Two bosons in a harmonic trap with a dimple, in one dimension

Two bosons (ħ = m = 1) move in the continuum on the whole line, in the potential v(x) = 0.25x² − 2 exp(−(x − 1)²). They have the softened dipolar repulsion w(r) = 0.5/(r² + 0.5625)^(3/2). E is the lowest level, and E′ the second level.

Bounds, including those on v, orbital energies and Onsager's cost, are rounded outwards (lower ones down, upper ones up). Gaps come from the printed numbers.

Cutting the line at ±6 with Neumann conditions can only lower E, and v ≥ 8.999 outside. With one or two particles out there, their repulsion dropped and the rest bounded as below, the energy is at least −0.903 + 8.999 = 8.096 or 2 × 8.999 = 17.998. So a lower bound for |x| < 6 holds on the whole line, up to 8.096.

Inside the cuts, orbitals 1 to 4 have energies of at least −0.903, 0.429, 1.280, 2.099. Dropping w gives E ≥ −2 × 0.903 = −1.806.

Onsager: w is positive definite, so the two particles with countercharges 0.8 and 0.8 at 0.25 and 1.25 have energy ≥ 0, self-terms included. In place of their repulsion, v gains 0.8w(|x − 0.25|) + 0.8w(|x − 1.25|), at a cost of ½(2 + 0.8² + 0.8²)w(0) + 0.64w(1) ≤ 2.108. The new levels inside the cuts give E ≥ 2 × 0.087 − 2.108 = −1.934, worse than dropping w.

A preliminary trial state gives E ≤ −1.21. Bazley's inequality w ≥ P[P(w + c)⁻¹P]⁻¹P − c holds for any projection P and shift c > 0. If P keeps the orbital products with energy under the cutoff −1.21 + c, all others stay at or above −1.21, and a finite matrix gives the bound. For the orbitals (1,1) alone, ⟨w⟩ ≈ 0.629 would become 1/0.48505 − 1.5 ≈ 0.562 at c = 1.5. The cutoff 0.29 keeps (1,1) and (1,2), where 1/(w + 1.5) ≈ [[0.485, −0.018], [−0.018, 0.522]]. From unrounded entries and orbital energies, H becomes [[−1.2417, 0.0707], [0.0707, −0.0537]], which gives −1.246. The best trial state's main configurations in the first eight orbitals have these uncertified weights.
orbitals | energy | in that matrix's lowest state | in the best trial state
(1,1) | −2 × 0.903 = −1.806 | 0.9965 | 0.9817
(1,3) | −0.903 + 1.280 = 0.377 | left out | 0.0054
(2,2) | 2 × 0.429 = 0.858 | left out | 0.0043
(1,2) | −0.903 + 0.429 = −0.474 | 0.0035 | 0.0041
(1,4) | −0.903 + 2.099 = 1.196 | left out | 0.0021
(2,3) | 0.429 + 1.280 = 1.709 | left out | 0.0007
(3,3) | 2 × 1.280 = 2.560 | left out | 0.0003
all others | – | under 0.0005 | 0.0014

Rayleigh–Ritz with walls at ±6 gives upper bounds, and gaps are relative to w's effect, 0.587.
c | cutoff | Neumann states | lower | upper | gap | time
1.5 | 0.29 | 2 | −1.246 | −1.180 | 11% | 20 ms
3 | 1.79 | 6 | −1.227 | −1.210 | 2.9% | 20 ms
7 | 5.79 | 26 | −1.2204 | −1.2177 | 0.46% | 30 ms
15 | 13.79 | 106 | −1.21954 | −1.21925 | 0.049% | 40 ms
30 | 28.79 | 289 | −1.219472 | −1.219454 | 0.0031% | 90 ms
At the fixed cutoff 13.79, c = 0.75 gives −1.222710, c = 7.5 gives −1.219787, c = 15 gives −1.219537 and c = 16.5 gives only the omitted states' 13.79 − 16.5 = −2.71. Altogether −1.219472 ≤ E ≤ −1.219454.

The same method encloses the other states.
state | bound without w (inside the cuts) | main orbitals and weight | lower | upper | minus E
second level | −0.474 | (1,2), 92% | −0.058129 | −0.058117 | [1.161325, 1.161355]
third level | 0.377 | (1,3), 90% | 0.689362 | 0.689377 | [1.908816, 1.908849]

Other repulsions give:
w | E | E′ − E
0.05/(r² + 0.5625)^(3/2) | [−1.74344, −1.74343] | [1.31838, 1.31841]
0.125/(r² + 0.5625)^(3/2) | [−1.65115, −1.65114] | [1.29579, 1.29581]
0.25/(r² + 0.5625)^(3/2) | [−1.50156, −1.50154] | [1.25467, 1.25470]
0.75/(r² + 0.5625)^(3/2) | [−0.96258, −0.96254] | [1.06033, 1.06039]